Sums of squares for the ANNNI chain

Each site n ∈ ℤ has a spin ½, with Pauli matrices Xₙ, Yₙ, Zₙ, and

H = Σₙ [−XₙXₙ₊₁ + XₙXₙ₊₂ − Zₙ].

Bound the ground-state energy per site, e, by writing H as a constant plus squares.

Bounds are rounded outwards (lower ones down, upper ones up), but values after ≈ are rounded to the nearest. Gaps come from the printed numbers.

Term by term, e ≥ −3. Anticommuting terms do better: (−X₁X₂ − Z₁)² = 2, which leaves X₁X₃, so e ≥ −√2 − 1 ≥ −2.415.

A square A†A has a nonnegative mean, and a Pauli string's lies in [−1, 1]. Write ≃ for equality once summed over translates.
A = 11 − 12Z₁ + 5iY₁X₂ + 4X₁X₃ − 5iY₁X₃ + 2Z₁X₂X₃ has A†A = 335 − 224Z₁ − 140X₁X₂ − 98X₂X₃ + 228X₁X₃ + 4Z₁X₂X₃ ≃ 335 − 224Z₁ − 238X₁X₂ + 228X₁X₃ + 4Z₁X₂X₃.
The summand of H is then ≃ (1/238) A†A − 335/238 − (1/17) Z₁ + (5/119) X₁X₃ − (2/119) Z₁X₂X₃, so e ≥ −335/238 − 1/17 − 5/119 − 2/119 = −363/238 ≈ −1.5252.

A better choice:
B = 9X₁ + 4iY₁ − 3X₂ + 9X₃ + 4iY₃ has B†B = 203 − 72Z₁ − 72Z₃ − 54X₁X₂ − 54X₂X₃ + 162X₁X₃ + 32Y₁Y₃ ≃ 203 − 144Z₁ − 108X₁X₂ + 162X₁X₃ + 32Y₁Y₃.
C = 7X₁ − 5X₂ − 3iY₂ + 10X₃ + 6iY₃ + 3iY₄ has C†C = 228 − 30Z₂ − 120Z₃ − 70X₁X₂ − 100X₂X₃ − 36Y₂Y₃ + 36Y₃Y₄ + 140X₁X₃ − 18Y₂Y₄ ≃ 228 − 150Z₁ − 170X₁X₂ + 140X₁X₃ − 18Y₁Y₃.
The summand of H is then ≃ 0.00242 B†B + 0.00435 C†C − 1.48306 + 0.00098 Z₁ + 0.00086 X₁X₂ − 0.00104 X₁X₃ + 0.00086 Y₁Y₃, so e ≥ −1.48306 − 0.00098 − 0.00086 − 0.00104 − 0.00086 = −1.4868.

A better choice:
D = 7 − 3Z₃ + 2iY₁X₂ − X₂X₃ + 2X₃X₄ + 10X₁X₃ + iX₁Y₃ + 5iY₁X₃ has D†D = 193 − 100Z₁ − 62Z₃ − 20X₁X₂ + 6X₂X₃ + 28X₃X₄ + 134X₁X₃ + 30Y₁Y₃ + 10Z₁Z₃ − 4X₂X₄ + 40X₁X₄ + 2X₁X₂Z₃ − 40Z₁X₂X₃ − 4X₁Z₃X₄ ≃ 193 − 162Z₁ + 14X₁X₂ + 130X₁X₃ + 30Y₁Y₃ + 10Z₁Z₃ + 40X₁X₄ + 2X₁X₂Z₃ − 40Z₁X₂X₃ − 4X₁Z₃X₄.
E = 12 − 12Z₃ − 3X₂X₃ − 3X₃X₄ − 6iX₁Y₃ + 4X₃X₅ has E†E = 358 − 288Z₃ − 72X₂X₃ − 72X₃X₄ − 24X₄X₅ + 144X₁X₃ + 18X₂X₄ + 96X₃X₅ − 24X₂X₅ − 36X₁X₂Z₃ − 36X₁Z₃X₄ + 48X₁Z₃X₅ ≃ 358 − 288Z₁ − 168X₁X₂ + 258X₁X₃ − 24X₁X₄ − 36X₁X₂Z₃ − 36X₁Z₃X₄ + 48X₁Z₃X₅.
F = 12 − 3Z₃ − 4Z₅ + iY₁X₂ − 6X₃X₄ − 5X₄X₅ + 4iX₁Y₃ − 4iY₁X₃ + 8X₃X₅ has F†F = 327 − 72Z₃ − 96Z₅ − 8X₂X₃ − 224X₃X₄ − 216X₄X₅ − 24X₁X₃ − 24Y₁Y₃ − 32Z₁Z₃ + 252X₃X₅ + 24Z₃Z₅ + 48X₃X₄Z₅ + 30Z₃X₄X₅ + 48X₁Z₃X₄ − 64X₁Z₃X₅ ≃ 327 − 168Z₁ − 448X₁X₂ + 228X₁X₃ − 24Y₁Y₃ − 8Z₁Z₃ + 48X₁X₂Z₃ + 30Z₁X₂X₃ + 48X₁Z₃X₄ − 64X₁Z₃X₅.
The summand of H is then ≃ 0.00114 D†D + 0.00193 E†E + 0.00154 F†F − 1.41454 − 0.00076 Z₁ − 0.0018 X₁X₂ + 0.00274 X₁X₃ + 0.00276 Y₁Y₃ + 0.00092 Z₁Z₃ + 0.00072 X₁X₄ − 0.00672 X₁X₂Z₃ − 0.0006 Z₁X₂X₃ + 0.00012 X₁Z₃X₄ + 0.00592 X₁Z₃X₅, so e ≥ −1.4376, after subtracting the sizes of the leftover strings.

Matrix-product states of bond dimension χ give e ≤ −1.279 (χ = 2), −1.336 (χ = 4) and −1.337 (χ = 8 to 32). From its unrounded means, the best has ⟨D†D⟩ = 14, ⟨E†E⟩ = 9.8 and ⟨F†F⟩ = 29. With their weights these contribute 0.016 + 0.019 + 0.045 = 0.080 to its excess of about 0.101 over −1.4376, and the leftover strings the rest. The best product state found has −1.2500, which puts the correlation energy at about 0.0870. Gaps to −1.337 below are fractions of that.

A semidefinite program finds the best squares built from all strings, of limited length, in a window of sites, with leftover terms of H bounded by their size:

most factors | most sites spanned | window | strings | e ≥ | gap | time
1 | 1 | 4 | 13 | −1.480 | 164% | 0.01 s
1 | 1 | 12 | 37 | −1.424 | 100% | 0.02 s
2 | 2 | 4 | 40 | −1.465 | 147% | 0.02 s
2 | 2 | 10 | 112 | −1.409 | 83% | 0.09 s
2 | 3 | 6 | 100 | −1.375 | 44% | 0.07 s
3 | 3 | 4 | 112 | −1.433 | 110% | 0.05 s
3 | 3 | 6 | 208 | −1.371 | 39% | 0.5 s
2 | 3 | 10 | 184 | −1.359 | 25% | 0.4 s
3 | 3 | 8 | 304 | −1.359 | 25% | 3 s
3 | 4 | 6 | 397 | −1.370 | 38% | 4 s

So −1.359 ≤ e ≤ −1.337. The lower bound comes from the row (2, 3, 10), by a separate certificate that is not printed. The row (2, 3, 10) falls from −1.359 to −1.383 when the squares may not use XₙXₙ₊₁ anywhere, −1.383 without XₙXₙ₊₂, −1.364 without Xₙ, −1.364 without Yₙ, −1.361 without the identity, −1.361 without XₙYₙ₊₂, −1.361 without YₙXₙ₊₂ and −1.360 without Zₙ. Other strings, which it uses no more than these, were not tested.

uncertified mean | best row's optimum | trial state
XₙXₙ₊₁ | 0.137 | 0.143
XₙXₙ₊₂ | −0.521 | −0.467
Zₙ | 0.700 | 0.728
YₙYₙ₊₂ | 0.259 | 0.255
ZₙZₙ₊₂ | 0.620 | 0.646
XₙXₙ₊₃ | −0.274 | −0.239
XₙXₙ₊₁Zₙ₊₂ | 0.212 | 0.205
ZₙXₙ₊₁Xₙ₊₂ | 0.212 | 0.205
XₙZₙ₊₂Xₙ₊₃ | −0.205 | −0.172